The magnetization curve of the spin-(3/2, ½, 3/2) Heisenberg trimerized chain with single-ion anisotropy

Each cell n ∈ ℤ has spins aₙ, bₙ and cₙ of lengths 3/2, ½ and 3/2 (ħ = 1), and

H = H₀ − h Sᶻ_total, with H₀ = Σₙ [−aₙ·bₙ − bₙ·cₙ + 2 cₙ·aₙ₊₁ − (aᶻₙ)² − (cᶻₙ)²].

Bound M, the ground state's Sᶻ per cell, for h ≥ 0.

Bounds on energies, M and h are rounded outwards (lower ones down, upper ones up). Widths come from the printed bounds.

Let e(h) be the ground-state energy per cell. At h = 2.4, the translates of

K = −0.75 a₁·b₁ − 0.25 a₂·b₂ − b₁·c₁ + 2 c₁·a₂ − (aᶻ₂)² − (cᶻ₁)² + 0.25 aᶻ₁ − 2.65 aᶻ₂ − 2.25 bᶻ₁ − 0.15 bᶻ₂ − 2.4 cᶻ₁

add up to H. The lowest sectors of K begin at −12.118 for total Sᶻ = −½ (46 states), −12.195 for ½ (46), −12.2044 for 3/2 (38) and −12.173 for 5/2 (25). So e(2.4) ≥ −12.205.

Below, L ≤ e comes in the same way from clusters of up to seven spins, with optimized weights. These are separate certificates, which are not printed, and L(2.4) = −12.1279 improves on the bound from K. A matrix-product state with ⟨H₀⟩ ≤ ε and magnetization m (both rounded safely) gives e ≤ U = ε − hm, rounded up. Reversing all spins shows that M ≥ 0 for h > 0. A ground state at h is a trial state at h′, so (h′ − h)M ≤ U(h) − L(h′), and the best h′ on each side gives the last column. A cluster certificate proves M = 3.5 for h > 3.724.

h | ε | m | U | L | proved M
0 | −11.6269 | 0 | −11.6269 | −11.632 | within ±0.0070
0.3 | −11.6269 | 0 | −11.6269 | −11.6321 | 0 to 0.010
0.6 | −11.6269 | 0 | −11.6269 | −11.6324 | 0 to 0.015
0.9 | −11.6269 | 0 | −11.6269 | −11.6332 | 0 to 0.030
1.2 | −11.6269 | 0 | −11.6269 | −11.6359 | 0 to 0.19
1.5 | −10.9182 | 0.5 | −11.6682 | −11.682 | 0.10 to 0.52
1.8 | −10.9182 | 0.5 | −11.8182 | −11.8279 | 0.454 to 0.517
2.1 | −10.9182 | 0.5 | −11.9682 | −11.9763 | 0.477 to 0.533
2.4 | −10.9182 | 0.5 | −12.1182 | −12.1279 | 0.48 to 0.59
2.7 | −10.2476 | 0.751 | −12.2753 | −12.294 | 0.49 to 1.38
3 | −6.8187 | 1.9517 | −12.6738 | −12.689 | 1.26 to 2.40
3.3 | −5.1372 | 2.5 | −13.3872 | −13.3921 | 2.32 to 2.57
3.6 | −3.9415 | 2.8356 | −14.1496 | −14.1574 | 2.52 to 3.34
3.9 | −1.5 | 3.5 | −15.15 | −15.15 | 3.5

The trial energy −11.6269 exceeds L(1.2) by at most 0.009, so M ≤ 0.009/(1.2 − h) below 1.2. For 0 < h ≤ 0.9, this keeps M within 0 to 0.030. The trial state at h = 0 has, averaged over n, ⟨aₙ·bₙ⟩ = 0.671, ⟨bₙ·cₙ⟩ = 0.671, ⟨cₙ·aₙ₊₁⟩ = −3.192, ⟨(aᶻₙ)²⟩ = 1.950 and ⟨(cᶻₙ)²⟩ = 1.950.

The trial energy −10.9182 − 0.5h exceeds L(1.5) by at most 0.0138 and L(2.4) by at most 0.0097, so 0.5 − 0.0138/(h − 1.5) ≤ M ≤ 0.5 + 0.0097/(2.4 − h) in between. For 1.725 ≤ h ≤ 2.175, this keeps M within 0.43 to 0.55, where 1/2 is 1/7 of saturation. The trial state at h = 1.5 has, averaged over n, ⟨aᶻₙ⟩ = 0.046, ⟨bᶻₙ⟩ = 0.408, ⟨cᶻₙ⟩ = 0.046, ⟨aₙ·bₙ⟩ = 0.322, ⟨bₙ·cₙ⟩ = 0.322, ⟨cₙ·aₙ₊₁⟩ = −3.433, ⟨(aᶻₙ)²⟩ = 1.703 and ⟨(cᶻₙ)²⟩ = 1.703.

At h = 2.1, the rows 1.5 and 2.4 give (−11.682 + 11.9682)/0.6 ≤ M ≤ (−11.9682 + 12.1279)/0.3. That interval depends on the cluster (a run of sites in the order a₁, b₁, c₁, a₂, …) as follows. The row a₁…b₂ beats the −12.205 of K on the same cluster, because K has simple weights in place of the optimal ones.

best of up to three clusters of each length, by the sum of both L | L(1.5) | L(2.4) | M(2.1) | width, as a part of saturation | time
b₁…b₂ | −11.73 | −12.249 | 0.39 to 0.94 | 16% | 0.06 s
a₁…b₂ | −11.713 | −12.153 | 0.42 to 0.62 | 5.7% | 0.3 s
b₁…a₃ | −11.694 | −12.134 | 0.457 to 0.553 | 2.7% | 0.8 s
first table (up to 7 spins) | −11.682 | −12.1279 | 0.477 to 0.533 | 1.6% | 1 s

The rounded table can't prove an exactly flat plateau, but it limits how wide one can be. A state of magnetization M has ⟨H₀⟩ ≥ L + hM for every row of the first table. To be a ground state it must lie at or below every trial energy, which is possible only between the fields listed here for chosen values of M.

M | ⟨H₀⟩ ≥ | lowest h | highest h
0 | −11.632 | 0 | (−10.9182 + 11.632)/0.5 ≤ 1.43
1/2 | −10.9263 | (−10.9263 + 11.6269)/0.5 ≥ 1.40 | (−10.2476 + 10.9263)/(0.751 − 0.5) ≤ 2.71
3/2 | −8.189 | (−8.189 + 10.2476)/(1.5 − 0.751) ≥ 2.74 | (−6.8187 + 8.189)/(1.9517 − 1.5) ≤ 3.04
5/2 | −5.1421 | (−5.1421 + 6.8187)/(2.5 − 1.9517) ≥ 3.05 | (−3.9415 + 5.1421)/(2.8356 − 2.5) ≤ 3.58